Bounds on the spin states of a triangle of two-orbital ions with four electrons

The cluster has six orbitals and four electrons, with model parameters in eV:
- ions A, B and C: orbitals a and b at ε = 0; U = 4, J = 0.8
Each atom has Σ εᵢnᵢ + U Σ nᵢ↑nᵢ↓, plus Kanamori's (U − 5J/2)nᵢnⱼ − 2J Sᵢ·Sⱼ + J(c†ᵢ↑c†ᵢ↓cⱼ↓cⱼ↑ + h.c.) for each pair of its orbitals. The hopping −t Σσ (c†ᵢσ cⱼσ + h.c.) has t = 1 for A(a)–B(a), B(a)–C(a) and A(a)–C(a); t = 0.5 for A(b)–B(b), B(b)–C(b) and A(b)–C(b).

E(S) is this finite model's lowest energy with total spin S, measured from 1.6 eV, the rounded minimum without hopping. Which spin is lowest, and how much of the Hilbert space does a proof need?

Bounds are rounded outwards (lower ones down, upper ones up, after a tiny safety margin that can shift even round values). Unless stated otherwise, differences and percentages come from the printed numbers.

Write n(s) for an atom with n electrons and spin s. The atomic multiplets used below are
- A, B and C: 0(0) at 0; 1(1/2) at 0; 2(1) at 1.6; 2(0) at 3.2 and 4.8; 3(1/2) at 8; 4(0) at 16

Sort the states of spin S into classes by the multiplet on each atom, merging classes that differ by a symmetry of the bond pattern. If a state's parts have lengths xₖ, then ⟨H⟩ ≥ Σ fₖxₖ² − 2Σ τₖₗxₖxₗ, where fₖ is class k's atomic energy and τₖₗ, for l < k, is the norm of the hopping between two classes. So this comparison matrix's lowest eigenvalue bounds E(S) from below. H also conserves the parity of the electron count in each of {A(a), B(a), C(a)} and {A(b), B(b), C(b)}, so each parity sector can have its own matrix, and E(S) is at least the least of their bounds. Numerically a lowest state lies in (even, even) for S = 0 and 1 and (odd, odd) for S = 2. There the matrix has nine classes for S = 0, six classes for S = 1 and one class for S = 2. Hopping within a class lowers f by the amount shown.

class | A B C | f | τ to earlier rows, S = 0 | τ to earlier rows, S = 1 | τ to earlier rows, S = 2 | x² at the bound, S = 0 | true weight
1 | 2(1) 1(1/2) 1(1/2) | 0 | 0.750 within | 1.18 within | 2.00 within | 0.424 | 0.538
2 | 2(0) 1(1/2) 1(1/2) | 1.6 | 1.89 to 1, 0.750 within | 1.48 to 1, 1.50 within | no such state | 0.225 | 0.166
3 | 2(1) 2(1) 0(0) | 1.6 | 2.12 to 1 | 1.87 to 1 | no such state | 0.106 | 0.147
4 | 2(0) 1(1/2) 1(1/2) | 3.2 | 1.37 to 1, 1.12 to 2, 0.500 within | 1.25 to 1, 1.12 to 2, 1.00 within | no such state | 0.091 | 0.049
5 | 2(1) 2(0) 0(0) | 3.2 | no such state | 1.50 to 1, 1.50 to 2 | no such state | – | –
6 | 2(0) 2(0) 0(0) | 4.8 | 2.24 to 2 | no such state | no such state | 0.027 | 0.020
7 | 2(0) 2(0) 0(0) | 6.4 | 1.58 to 2, 1.58 to 4 | no such state | no such state | 0.025 | <10⁻⁵
8 | 3(1/2) 1(1/2) 0(0) | 6.4 | 1.37 to 1, 1.12 to 2, 1.94 to 3, 1.00 to 4, 1.50 to 6, 1.58 to 7, 1.00 within | 1.25 to 1, 1.12 to 2, 1.58 to 3, 1.00 to 4, 1.58 to 5, 1.00 within | no such state | 0.094 | 0.075
9 | 2(0) 2(0) 0(0) | 8 | 2.24 to 4, 1.12 to 8 | no such state | no such state | 0.007 | 0.004
10 | 4(0) 0(0) 0(0) | 14.4 | 2.24 to 8 | no such state | no such state | 0.001 | 0.0009

With their entries unrounded, the matrices' lowest eigenvalues are at least −4.466, −4.391 and −2.001. Next, keep all states below a cut in f. Alone they give an upper bound. Keeping their coupling to the rest, whose own block is replaced by floors from its comparison matrix, gives a lower bound. For S = 0 the cuts keep 12, 39, 63 and 102 of 105 states. The last row is a verified diagonalization, and the others took 0.1 s in all.

method | E(0) | E(1) | E(2)
classes by charge alone | ≥ −4.645 | ≥ −3.974 | ≥ −2.983
classes by multiplet | ≥ −4.638 | ≥ −5.098 | ≥ −2.983
classes by multiplet and parity | ≥ −4.466 | ≥ −4.474 | ≥ −2.578
cut at 1 eV | [−4.466, −0.749] | [−3.836, −1.499] | [−2.001, −1.999]
cut at 3 eV | [−4.357, −2.665] | [−3.209, −2.138] | [−2.001, −1.999]
cut at 6 eV | [−3.966, −3.085] | [−3.014, −2.523] | [−2.001, −1.999]
cut at 10 eV | [−3.822, −3.806] | [−2.970, −2.969] | [−2.001, −1.999]
all states | [−3.8217, −3.8216] | [−2.9695, −2.9694] | [−2.0001, −1.9999]

For S = 0 the multiplet bound in the sector shown misses the last row's upper end by 0.6444 eV, or 17% of |E(0)|, which measures the gain from hopping. Making the true state's couplings between classes all negative accounts for 0.1% of the unrounded slack; that part is interference around loops of classes. Finer classes needn't help: for S = 1, splitting the charge classes by multiplet lowers the bound. The ground state is a singlet, and the triplet is 852.1 to 852.3 meV higher. Given its upper bound, the rows down to the cut at 3 eV already exclude the other spins shown. Comparing the bounds by multiplet and parity with each other would wrongly favour S = 1.

With every hopping scaled, the bound by multiplet and parity and a numerical eigenvector give these brackets.

factor | E(0) | E(1) | E(2) | width/|E(0)|
0.25 | [−0.542, −0.517] | [−0.627, −0.442] | [−0.5084, −0.4999] | 4.8%
0.5 | [−1.607, −1.454] | [−1.707, −1.154] | [−1.158, −0.999] | 11%
1.5 | [−7.722, −6.472] | [−7.514, −4.997] | [−4.044, −2.999] | 19%
2 | [−11.130, −9.251] | [−10.648, −7.114] | [−5.526, −3.999] | 20%